Two-mode Rabi model: bounds on ⟨a†a⟩

A doublet (σz = ±1, σ₊ = σ₋† = |↑⟩⟨↓|) couples to untruncated oscillators a and b. In units of a's quantum,
H = a†a + 1.25b†b + 2.5σz + 0.3(ab + a†b†)(σ₊ + σ₋).
Enclose ⟨a†a⟩ in the lowest of the states that H connects to |0,0,↓⟩ (no quanta in a, none in b).

Bounds are rounded outwards (lower ones down, upper ones up), and pivots are rounded down. Widths come from the printed numbers.

abσ₊ annihilates |0,0,↓⟩, and a†b†σ₊ and a†b†σ₋ alternately generate |0,0,↓⟩, |1,1,↑⟩, |2,2,↓⟩, |3,3,↑⟩, |4,4,↓⟩, …. In this chain d(n) = ⟨n|H|n⟩ and β(n) = ⟨n−1|H|n⟩², counting sites from 0.
|2j,2j,↓⟩: d(2j) = 2j + 1.25(2j) − 2.5 = 4.5j − 2.5, β(2j) = 0.09(2j)².
|2j+1,2j+1,↑⟩: d(2j+1) = (2j+1) + 1.25(2j+1) + 2.5 = 4.5j + 4.75, β(2j+1) = 0.09(2j+1)².
Thus d = −2.5, 4.75, 2, 9.25, 6.5, 13.75, 11, 18.25, … and β = 0, 0.09, 0.36, 0.81, 1.44, 2.25, 3.24, 4.41, ….

The lowest state is a trial state for H + εa†a, whose lowest level therefore obeys E(ε) ≤ E(0) + ε⟨a†a⟩. So E(0) is needed from above, and E(±ε) from below. The state ψ = (100, −4, 1) has Σψ² = 10017 and Σdψ² = −25000 + 76 + 2 = −24922, and the links subtract 2(400√0.09 + 4√0.36) ≥ 244.8, so ⟨H⟩ ≤ (−24922 − 244.8)/10017 ≤ −2.5124. Its own value of a†a, (16 + 2)/10017 ≈ 0.00180, is no bound.

For ε = 0.05, d(2j) = 4.6j − 2.5 and d(2j+1) = 4.6j + 4.8. For any weight q > 0, a link can lower the energy by at most qψ(n)² + (β/q)ψ(n−1)², by a completed square. So H ≥ diag R, with R(n) = d(n) − q(n) − β(n+1)/q(n+1) and q(0) = 0. The weights q(2j) = 2(2j) and q(2j+1) = 2(2j+1) give
R(2j) = 4.6j − 2.5 − 2(2j) − 0.045(2j+1) = 0.51j − 2.545,
R(2j+1) = 4.6j + 4.8 − 2(2j+1) − 0.045(2j+2) = 0.51j + 2.71.
Beyond site 3, R(n) ≥ R(4) = −1.525 ≥ x = −2.5126, so there the pivots of H − x, eliminated inwards by p(n) = d(n) − x − β(n+1)/p(n+1), are at least q(n). From q(4) = 8, rounding down:
p(3): 11.9126 − 1.44/8 → 11.7326
p(2): 4.6126 − 0.81/11.7326 → 4.5435
p(1): 7.3126 − 0.36/4.5435 → 7.2333
p(0): 0.0126 − 0.09/7.2333 → 0.0001
All are positive, so E(0.05) ≥ −2.5126.

For ε = −0.05, d(2j) = 4.4j − 2.5 and d(2j+1) = 4.4j + 4.7. The same q gives R(2j) = 0.31j − 2.545 and R(2j+1) = 0.31j + 2.61. Beyond site 3, R(n) ≥ R(4) = −1.925 ≥ x = −2.5128, and from q(4) = 8:
p(3): 11.6128 − 1.44/8 → 11.4328
p(2): 4.4128 − 0.81/11.4328 → 4.3419
p(1): 7.2128 − 0.36/4.3419 → 7.1298
p(0): 0.0128 − 0.09/7.1298 → 0.0001
So E(−0.05) ≥ −2.5128.

Hence ⟨a†a⟩ ≥ (−2.5126 + 2.5124)/0.05 = −0.004 (which is trivial) and ⟨a†a⟩ ≤ (−2.5124 + 2.5128)/0.05 = 0.008. With more digits in the energies, and ⟨a†a⟩ ≈ 0.00181 as the scale:
last site kept | ε | lower | upper | width/⟨a†a⟩
1 | ±0.1 | 0.0001 | 0.0034 | 1.8
1 | ±0.01 | −0.014 | 0.018 | 18
1 | ±0.001 | −0.16 | 0.16 | 177
3 | ±0.1 | 0.001777 | 0.001836 | 0.033
3 | ±0.01 | 0.001799 | 0.001813 | 0.0077
3 | ±0.001 | 0.001771 | 0.001841 | 0.039
5 | ±0.1 | 0.001777 | 0.001836 | 0.033
5 | ±0.01 | 0.0018032 | 0.0018091 | 0.0033
5 | ±0.001 | 0.00180570 | 0.00180650 | 4.4e-4

The curvature −E″(0) ≈ 5.8e-4 adds about 5.8e-4|ε| to the width at small ε, while errors in the energies are divided by |ε|. From the row with last site 5 and ε = ±0.001, 0.00180570 ≤ ⟨a†a⟩ ≤ 0.00180650.